The magnetization curve of the spin-(½, ½, 1, ½, ½) Heisenberg kagome strip

Each cell n ∈ ℤ has spins aₙ, bₙ, cₙ, dₙ and fₙ of lengths ½, ½, 1, ½ and ½ (ħ = 1), and

H = H₀ − h Sᶻ_total, with H₀ = Σₙ [aₙ·cₙ + bₙ·cₙ + cₙ·dₙ + cₙ·fₙ + 0.5 (aₙ·dₙ + bₙ·fₙ) − dₙ·aₙ₊₁ − fₙ·bₙ₊₁].

Bound M, the ground state's Sᶻ per cell, for h ≥ 0.

Bounds on energies, M and h are rounded outwards (lower ones down, upper ones up). Widths come from the printed bounds.

Let e(h) be the ground-state energy per cell. At h = 1.5, the translates of

K = a₁·c₁ + b₁·c₁ + c₁·d₁ + c₁·f₁ + 0.5 a₁·d₁ + 0.5 b₁·f₁ − d₁·a₂ − f₁·b₂ − 1.75 aᶻ₁ + 0.25 aᶻ₂ − 1.75 bᶻ₁ + 0.25 bᶻ₂ − 1.5 cᶻ₁ − 1.5 dᶻ₁ − 1.5 fᶻ₁

add up to H. The lowest sectors of K begin at −4.530 for total Sᶻ = 0 (50 states), −4.627 for 1 (41), −4.656 for 2 (22) and −4.157 for 3 (7). So e(1.5) ≥ −4.656.

Below, L ≤ e comes in the same way from clusters of up to ten spins, with optimized weights. These are separate certificates, which are not printed, and L(1.5) = −4.609 improves on the bound from K. A matrix-product state with ⟨H₀⟩ ≤ ε and magnetization m (both rounded safely) gives e ≤ U = ε − hm, rounded up. Reversing all spins shows that M ≥ 0 for h > 0. A ground state at h is a trial state at h′, so (h′ − h)M ≤ U(h) − L(h′), and the best h′ on each side gives the last column. A cluster certificate proves M = 3 for h > 3.001.

h | ε | m | U | L | proved M
0 | −3.0946 | 1 | −3.0946 | −3.147 | within ±1.01
0.25 | −3.0946 | 1 | −3.3446 | −3.361 | 0.79 to 1.02
0.5 | −3.0946 | 1 | −3.5946 | −3.6038 | 0.934 to 1.015
0.75 | −3.0946 | 1 | −3.8446 | −3.8521 | 0.967 to 1.020
1 | −3.0946 | 1 | −4.0946 | −4.103 | 0.981 to 1.029
1.25 | −3.0946 | 1 | −4.3446 | −4.356 | 0.987 to 1.053
1.5 | −3.0946 | 1 | −4.5946 | −4.609 | 0.99 to 1.11
1.75 | −3.0946 | 1 | −4.8446 | −4.871 | 0.99 to 1.43
2 | −1.9635 | 1.6025 | −5.1685 | −5.201 | 1.19 to 1.96
2.25 | −1.141 | 2 | −5.641 | −5.658 | 1.76 to 2.03
2.5 | −1.141 | 2 | −6.141 | −6.153 | 1.93 to 2.05
2.75 | −1.141 | 2 | −6.641 | −6.652 | 1.96 to 2.44
3 | 1.75 | 2.99999 | −7.24997 | −7.25001 | 2.39 to 3
3.25 | 1.75 | 3 | −8 | −8 | 3

The trial energy −3.0946 − h exceeds L(0.25) by at most 0.0164 and L(1.75) by at most 0.0264, so 1 − 0.0164/(h − 0.25) ≤ M ≤ 1 + 0.0264/(1.75 − h) in between. For 0.4375 ≤ h ≤ 1.3125, this keeps M within 0.91 to 1.07, where 1 is 1/3 of saturation. The trial state at h = 0 has, averaged over n, ⟨aᶻₙ⟩ = 0.401, ⟨bᶻₙ⟩ = 0.401, ⟨cᶻₙ⟩ = −0.606, ⟨dᶻₙ⟩ = 0.401, ⟨fᶻₙ⟩ = 0.401, ⟨aₙ·cₙ⟩ = −0.738, ⟨bₙ·cₙ⟩ = −0.738, ⟨cₙ·dₙ⟩ = −0.738, ⟨cₙ·fₙ⟩ = −0.738, ⟨aₙ·dₙ⟩ = 0.248, ⟨bₙ·fₙ⟩ = 0.248, ⟨dₙ·aₙ₊₁⟩ = 0.195 and ⟨fₙ·bₙ₊₁⟩ = 0.195.

The trial energy −1.141 − 2h exceeds L(2.25) by at most 0.017 and L(2.75) by at most 0.011, so 2 − 0.017/(h − 2.25) ≤ M ≤ 2 + 0.011/(2.75 − h) in between. For 2.375 ≤ h ≤ 2.625, this keeps M within 1.86 to 2.09, where 2 is 2/3 of saturation. The trial state at h = 2.25 has, averaged over n, ⟨aᶻₙ⟩ = 0.426, ⟨bᶻₙ⟩ = 0.426, ⟨cᶻₙ⟩ = 0.297, ⟨dᶻₙ⟩ = 0.426, ⟨fᶻₙ⟩ = 0.426, ⟨aₙ·cₙ⟩ = −0.241, ⟨bₙ·cₙ⟩ = −0.241, ⟨cₙ·dₙ⟩ = −0.241, ⟨cₙ·fₙ⟩ = −0.241, ⟨aₙ·dₙ⟩ = 0.248, ⟨bₙ·fₙ⟩ = 0.248, ⟨dₙ·aₙ₊₁⟩ = 0.212 and ⟨fₙ·bₙ₊₁⟩ = 0.212.

At h = 1, the rows 0.5 and 1.5 give (−3.6038 + 4.0946)/0.5 ≤ M ≤ (−4.0946 + 4.609)/0.5. That interval depends on the cluster (a run of sites in the order a₁, b₁, c₁, d₁, f₁, a₂, …) as follows. The row a₁…b₂ beats the −4.656 of K on the same cluster, because K has simple weights in place of the optimal ones.

best of up to three clusters of each length, by the sum of both L | L(0.5) | L(1.5) | M(1) | width, as a part of saturation | time
a₁…b₂ | −3.626 | −4.654 | 0.93 to 1.12 | 6.3% | 0.1 s
a₁…c₂ | −3.622 | −4.612 | 0.945 to 1.035 | 3.0% | 0.4 s
d₁…b₃ | −3.605 | −4.622 | 0.979 to 1.055 | 2.5% | 0.3 s
first table (up to 10 spins) | −3.6038 | −4.609 | 0.981 to 1.029 | 1.6% | 1 s

The rounded table can't prove an exactly flat plateau, but it limits how wide one can be. A state of magnetization M has ⟨H₀⟩ ≥ L + hM for every row of the first table. To be a ground state it must lie at or below every trial energy, which is possible only between the fields listed here for chosen values of M.

M | ⟨H₀⟩ ≥ | lowest h | highest h
0 | −3.147 | 0 | (−3.0946 + 3.147)/1 ≤ 0.06
1 | −3.1021 | 0 | (−1.9635 + 3.1021)/(1.6025 − 1) ≤ 1.89
2 | −1.152 | (−1.152 + 1.9635)/(2 − 1.6025) ≥ 2.04 | (1.75 + 1.152)/(3 − 2) ≤ 2.91